Three neutrons in the 0j15/2 shell with J = 0 and J = 2 pairing: bounds on the lowest I = 11/2 level

Three neutrons occupy one j = 15/2 orbit, a finite basis of 16 states. In MeV,
H = −n₀ − 0.25 n₂,
where n_J counts the pairs of angular momentum J = 0, 2, …, 14. Bound E, the lowest of the two levels with total spin I = 11/2.

Bounds are rounded outwards (lower ones down, upper ones up), and the certificate's collected terms down. Gaps and percentages come from the printed numbers.

⟨H⟩ depends only on the mean n_J ≥ 0, so minimizing it under any conditions that every state obeys bounds E from below. There are 3·2/2 = 3 pairs, so E ≥ 3·(−1) = −3. Written as a sum over pairs, I² fixes X = 6 n₂ + 20 n₄ + 42 n₆ + 72 n₈ + 110 n₁₀ + 156 n₁₂ + 210 n₁₄ at I(I + 1) + 3·1·j(j + 1) = 143/4 + 765/4 = 227. These sum rules give −1.920, at n₀ ≈ 1.92 and n₁₄ ≈ 1.08.

The square of the rank-k multipole operator (k = 2, …, 15) can't be negative. Recoupled into pairs, it is G_k = 3 + 2 Σ R_k(J) n_J ≥ 0, with R_k(J) = −16{15/2 15/2 J; 15/2 15/2 k} (a 6j symbol). With v particles unpaired (the seniority), the quasi-spin Casimir gives n₀ = (3 − v)(15 − v)/32. Only v = 3 occurs here, so n₀ = 0.

Of these 15 inequalities the minimum violates eight. Each step imposes the violated one that raises the bound most. Only the closest runners-up are named, and bounds come from the unrounded minima.
1. Imposing n₀ ≤ 0 gives E ≥ −0.494, at n₂ ≈ 1.98 and n₁₄ ≈ 1.02. In its place, G₁₅ (which was −0.84) would give −1.500, G₇ (which was −1.2) would give −1.524 and G₃ (which was −1.4) would give −1.526.
2. G₃ = 3 − (881790 n₀ + 642694 n₂ + 194470 n₄ − 236642 n₆ − 400722 n₈ − 164970 n₁₀ + 294294 n₁₂ + 248430 n₁₄)/440895 is −0.46 there. Imposing G₃ ≥ 0 gives E ≥ −0.457, at n₂ ≈ 1.83, n₈ ≈ 0.220 and n₁₄ ≈ 0.953.
Now all 15 hold. For a certificate, subtract the conditions with rounded multipliers, collect terms, and give all 3 pairs the lowest coefficient:
H ≥ H − 0.7 (−n₀) − 0.081 G₃ − 0.00087 (X − 227)
≥ −0.0456 − 0.1380 n₀ − 0.1372 n₂ + 0.0183 n₄ − 0.0801 n₆ − 0.1363 n₈ − 0.1261 n₁₀ − 0.0817 n₁₂ − 0.1371 n₁₄
≥ −0.0456 − 3·0.1380 ≥ −0.460. The unrounded certificate, which isn't printed, proves the stronger −0.457.
Leaving out one group at a time, the linear program falls to −1.380 without seniority and to −0.494 without the odd-rank G_k, and can spare the even-rank G_k.

Trial states in this sector bound E from above. One of greatest G₂, with n_J ≈ 0, 0.79, 0.01, 0.73, 0.39, 0.13, 0.96, 0, gives E ≤ −0.196. The best I = 11/2 vector in 23 determinants (20 ms), with n_J ≈ 0, 0.96, 0.03, 0.17, 0.46, 0.75, 0.63, 0, gives E ≤ −0.241. The best vector's excess of 0.219 MeV over −0.460 comes from the certificate's terms (multiplier times value in the unrounded state), led by 0.081·1.95 for G₃ (72%), 0.0563·0.629 for n₁₂ (16%), 0.0579·0.168 for n₆ (4%), 0.0119·0.749 for n₁₀ (4%) and 0.1563·0.0313 for n₄ (2%). The other 2% is rounding and smaller terms.

For O of the form a†a†a† (T1) or a†a†a (T2), the three-body terms of O†O + OO† ≥ 0 cancel, which leaves 40 matrix conditions on the n_J, of size ≤ 8. Step 2 violates twelve, above all T2 at rank 9/2. That one implies −35 n₀ − 38 n₂ + 142 n₄ + 141 n₆ + 20 n₈ + 35 n₁₀ + 109 n₁₂ − 4 n₁₄ ≥ 0, where step 2 has −69, and this cut alone gives −0.426. With all 40, a minimum (uncertified) has n_J ≈ 0, 1.54, 0.00, 0.28, 0.21, 0.00, 0.25, 0.73.
conditions | E ≥ | gap | time
sum rules | −1.920 | 168% | <1 ms
linear program | −0.457 | 22% | 1 ms
+ T1 | −0.457 | 22% | 30 ms
+ T2 | −0.386 | 15% | 80 ms
Gaps to the upper bound are shares of the 1 MeV spread of the pair energies. So −0.386 ≤ E ≤ −0.241 MeV, with the lower bound from the T2 row, whose own certificate isn't printed.

Adding ⟨H⟩ ≤ −0.24 and extremizing each n_J encloses its mean in the true lowest state.
J | linear program | + T1, T2
0 | 0.00 to 0.00 | 0.00 to 0.00
2 | 0.96 to 1.83 | 0.96 to 1.55
4 | 0.00 to 1.10 | 0.00 to 1.10
6 | 0.00 to 1.24 | 0.00 to 1.24
8 | 0.00 to 1.51 | 0.00 to 1.40
10 | 0.00 to 2.01 | 0.00 to 1.92
12 | 0.00 to 1.37 | 0.00 to 1.32
14 | 0.00 to 1.00 | 0.00 to 0.97
An average state has n₂ = 1/8, so the lowest one has at least 7.6 times as many J = 2 pairs.